Do 3dδ and 4fσ cross in BHe⁶⁺?

An electron in ℝ³ has H = −½Δ − 5/r_A − 2/r_B in atomic units, with A and B fixed R apart. In ξ = (r_A+r_B)/R and η = (r_B−r_A)/R, the level 3dδ has axial angular momentum m = 2, no node in ξ and no node in η, and 4fσ has m = 0, no node in ξ and 3 nodes in η (the names are those of the united atom). Are their energies E(R) ever equal?

Bounds are rounded outwards (lower ones down, upper ones up). The column "apart by at least" and the percentage come from the printed bounds.

3dδ starts from charge 7's 3d as −49/18 + (28/81)R². At large R, 3dδ becomes A's n = 3 parabolic state with n₁ = 0, n₂ = 0, at −25/18. There it is about −25/18 − 2/R.
4fσ starts from charge 7's 4f as −49/32 − (7/144)R². 1sσ, 2pσ, 3dσ and 4fσ never cross, so at large R they end at −25/2 (n = 1 on A), −25/8 (n = 2 on A), −2 (n = 1 on B) and −25/18 (n = 3 on A), 4fσ with parabolic numbers n₁ = 0, n₂ = 2. There it is about −25/18 − 2/R − 18/(5R²).
These series put 3dδ lower at small R and 4fσ lower at large R.

With E = −2p²/R², 2r_Ar_B(H−E) is the sum of X = −∂(ξ²−1)∂ + m²/(ξ²−1) + p²(ξ²−1) − 7Rξ on ξ > 1 and Y = −∂(1−η²)∂ + m²/(1−η²) + p²(1−η²) − 3Rη on |η| < 1. 3dδ pairs X's lowest eigenvalue α with Y's lowest β, and 4fσ the lowest with the fourth. As α + β grows with p and vanishes at the level, a level is above a trial energy exactly when its α + β > 0 there. On Laguerre and Legendre series, X and Y are diagonal plus a sum of squares. Dropping the squares beyond a cut gives exact floors under α and β, and zeroing the coefficients beyond it gives ceilings.
At R = 2 and p = 2, 3dδ has α ≤ −9.8 and β ≤ 8.4, so α + β ≤ −1.4; 4fσ has α ≥ −13.7 and β ≥ 14.3, so α + β ≥ 0.6. So 3dδ < −2(2/2)² < 4fσ.
At R = 3 and p = 3.05, 3dδ has α ≥ −10.3 and β ≥ 11.1, so α + β ≥ 0.8; 4fσ has α ≤ −17.9 and β ≤ 17.6, so α + β ≤ −0.3. So 4fσ < −2(3.05/3)² < 3dδ.
Hence they cross between 2 and 3. At 3, cuts at N Laguerre and L Legendre terms give:
N | L | 4fσ | 3dδ | apart by at least | time
2 | 5 | [−2.45, −2.02] | [−2.00, −1.98] | 0.02 | 10 ms
2 | 7 | [−2.202, −2.145] | [−1.991, −1.989] | 0.154 | 10 ms
3 | 9 | [−2.153, −2.151] | [−1.990, −1.989] | 0.161 | 10 ms

Bisecting [2, 3], with cuts that enclose each level to 1/30 of their difference before rounding:
R | 3dδ | 4fσ | lower | N, L (each the larger of the two levels')
2.5 | [−2.082, −2.080] | [−2.035, −2.033] | 3dδ | 3, 8
2.8 | [−2.025, −2.023] | [−2.118, −2.115] | 4fσ | 3, 8
2.6 | [−2.0608, −2.0606] | [−2.0645, −2.0644] | 4fσ | 4, 9
2.55 | [−2.071, −2.070] | [−2.050, −2.049] | 3dδ | 3, 9
2.58 | [−2.0647, −2.0645] | [−2.0586, −2.0584] | 3dδ | 3, 9
2.59 | [−2.0626, −2.0625] | [−2.0615, −2.0614] | 3dδ | 4, 10
2.595 | [−2.0617, −2.0615] | [−2.0630, −2.0629] | 4fσ | 4, 10
A crossing lies in [2.59, 2.595], a range of 0.19%. The product RE falls as R grows, by the virial theorem, so the energy there is between 2.595×(−2.0616)/2.59 ≥ −2.0656 and 2.59×(−2.0625)/2.595 ≤ −2.0585, using long cuts for 3dδ's floor at 2.595 and its ceiling at 2.59.

There, uncertified, 3dδ has kinetic energy 1.56, ⟨ξ⟩ = 1.71 and ⟨η⟩ = 0.41 in its eigenfunctions of X and Y, and 4fσ has 2.83, 1.34 and −0.13, so the slopes differ by 1.27/2.59 ≈ 0.49.

Since RE falls, on a stretch [x, y] the difference 3dδ − 4fσ is at least (y × 3dδ's floor at y − x × 4fσ's ceiling at x)/y:
on [5.33, 6], (5.33×1.96 − 6×1.72)/6 ≥ 0.0211;
on [4.58, 5.33], (4.58×2.07 − 5.33×1.76)/5.33 ≥ 0.0187;
on [3.88, 4.58], (3.88×2.16 − 4.58×1.81)/4.58 ≥ 0.0198;
on [3.39, 3.88], (3.39×2.18 − 3.88×1.88)/3.88 ≥ 0.0246;
on [3.09, 3.39], (3.09×2.16 − 3.39×1.94)/3.39 ≥ 0.0288;
on [3, 3.09], (3×2.15 − 3.09×1.98)/3.09 ≥ 0.107.
That excludes a crossing from 3 to 6.